Is there a gap in a chain of 4 species with biased exchange?

Each site of an infinite chain has the states |0⟩, |1⟩, |2⟩, |3⟩, and H = Σhᵢ, where hᵢ acts on 2 consecutive sites as 3P₁ + P₂ + 3P₃ + 2P₄ + P₅ + 3P₆ + (1/2)P₇, with orthogonal projectors on
P₁: |01⟩ − 2|10⟩
P₂: 2|02⟩ − 3|20⟩
P₃: |03⟩ − 2|30⟩
P₄: |12⟩ − 4|21⟩
P₅: |13⟩ − 2|31⟩
P₆: |23⟩ − 4|32⟩
P₇: the span of |11⟩, |33⟩
Bound Δ, the infimum of the positive spectrum over all finite defects and domain walls between zero-energy states.

All bounds are rounded outwards (lower ones down, upper ones up). The percentage width comes from the printed bounds, as does the factor after “at least”, which is rounded down.

The moves conserve the counts N(1), N(2) and N(3). Up to period 3, the repeating patterns on which no term acts are 0 and 2.

Upper bounds. H maps a finite defect in such patterns only to other shapes and positions of it, and any positive level among these is at least Δ (z is the Bloch phase per step, tried at ±1). A search of hundreds of defects for low levels gave these examples:
- …222 1 222… only hops, in steps of 1. On it 17H = 34 − 8z − 8z⁻¹. At z = 1 this is 18/17.
- …000 1 000… only hops, in steps of 1. On it 5H = 15 − 6z − 6z⁻¹. At z = 1 this is 3/5.
- …000 2 000… only hops, in steps of 1. On it 13H = 13 − 6z − 6z⁻¹. At z = 1 this is 1/13.

On 3 sites, h₁+h₂ splits the strings on which it acts into connected classes. Those with the lowest nonzero levels are:
002 020 200 (and 1 more with this spectrum): [[4,−6,0], [−6,13,−6], [0,−6,9]]/13, eigenvalues 0, 7/13, 19/13
011 101 110 (and 1 more with this spectrum): [[11,−12,0], [−12,30,−12], [0,−12,29]]/10, characteristic polynomial 100x³ − 700x² + 1231x − 381, eigenvalues 0.392, 2.21, 4.40
012 021 102 120 201 210: [[793,−520,−1326,0,0,0], [−520,2420,0,0,−510,0], [−1326,0,2992,−510,0,0], [0,0,−510,895,0,−520], [0,−510,0,0,1428,−1326], [0,0,0,−520,−1326,4732]]/1105, eigenvalues 0, 0.652, 0.847, 2.37, 3.37, …
112 121 211: [[21,−16,0], [−16,68,−16], [0,−16,81]]/34, characteristic polynomial 1156x³ − 5780x² + 8125x − 2634, eigenvalues 0.462, 1.80, 2.73
113 131 311 (and 1 more with this spectrum): [[7,−4,0], [−4,10,−4], [0,−4,13]]/10, characteristic polynomial (x − 1)(100x² − 200x + 59), eigenvalues (10 − √41)/10, 1, (10 + √41)/10
233 323 332: [[23,−24,0], [−24,102,−24], [0,−24,113]]/34, characteristic polynomial 1156x³ − 8092x² + 15319x − 5493, eigenvalues 0.465, 2.59, 3.95

A short certificate, checked exactly, is M = 0.52{h₁,h₂} + 0.48{h₂,h₃} + {h₁,h₃} + ΣᵢΣ_P aᵢ(P) g(P) Pᵢ ≥ 0, where h = Σg(P) P:
projector | g | a₁, a₂, a₃ | g − Σa
P₁ | 3 | 1, 1.2, 0.73 | 0.07
P₂ | 1 | 0.25, 0.47, 0.21 | 0.07
P₃ | 3 | 0.9, 1.3, 0.73 | 0.07
P₄ | 2 | 0.25, 1.1, 0.58 | 0.07
P₅ | 1 | 0.2, 0.4, 0.33 | 0.07
P₆ | 3 | 0.6, 1.6, 0.73 | 0.07
P₇ | 1/2 | 0.1, 0.2, 0.13 | 0.07
The anticommutators have total weight 1 at each distance up to 2, as in H², and farther terms commute and have products ≥ 0. So the translates of M add up to at most H² − 0.07H, and Δ ≥ 0.07.

Lower bounds. Let εₘ be the least nonzero level of m consecutive terms with open ends. Terms more than 1 apart commute, so their products are ≥ 0, and ‖h‖ ≤ 3. Squaring the block and adding its translates, as Knabe did, then gives Δ ≥ (mεₘ − 3)/(m − 1), which no length below makes positive. More flexibly, a semidefinite program makes Σᵢⱼhᵢhⱼ/(m − |i − j|) − γΣhᵢ/m + Y⊗1 − 1⊗Y ≥ 0 on the block, where Y acts on the excited states of m − 1 terms, within each class of strings that they connect. Over all translates Y cancels and only distant products are missing, so H² ≥ γH and Δ ≥ γ.
m | largest matrix | εₘ ≥ | in the class of | unknowns in Y | γ | seconds
2 | 6 | 0.3596 | 113 | 8 | fails (≈ −0.072) | 0.04
3 | 24 | 0.2946 | 0113 | 116 | 0.0769230 | 0.2
4 | 60 | 0.2532 | 00002 | – | not run | 0.07
5 | 180 | 0.2005 | 000002 | – | not run | 0.3

What mattered at m = 3. Each version of that inequality is limited by a worst block state (uncertified), whose products at distance 0, 1, … add up to about the best γ, in units of its energy. With Y = 0 it has 29, 53, 18% of its energy on successive terms, whereas Y forces equal shares.
version | % of its energy in the leading parts of h | products by distance | γ
Y = 0 | P₂: 57, P₄: 33, P₁: 10 | 1.526, −1.600, 0.004 | none
no products beyond distance 1 | P₂: 100 | 1.0000, −0.9231 | 0.0769230
full | P₂: 100 | 1.0000, −0.9231, ≈0 | 0.0769230

So 0.0769230 ≤ Δ ≤ 1/13, a width of under 0.001% of the upper bound. The level ε₅ exceeds Δ by a factor of at least 2.6.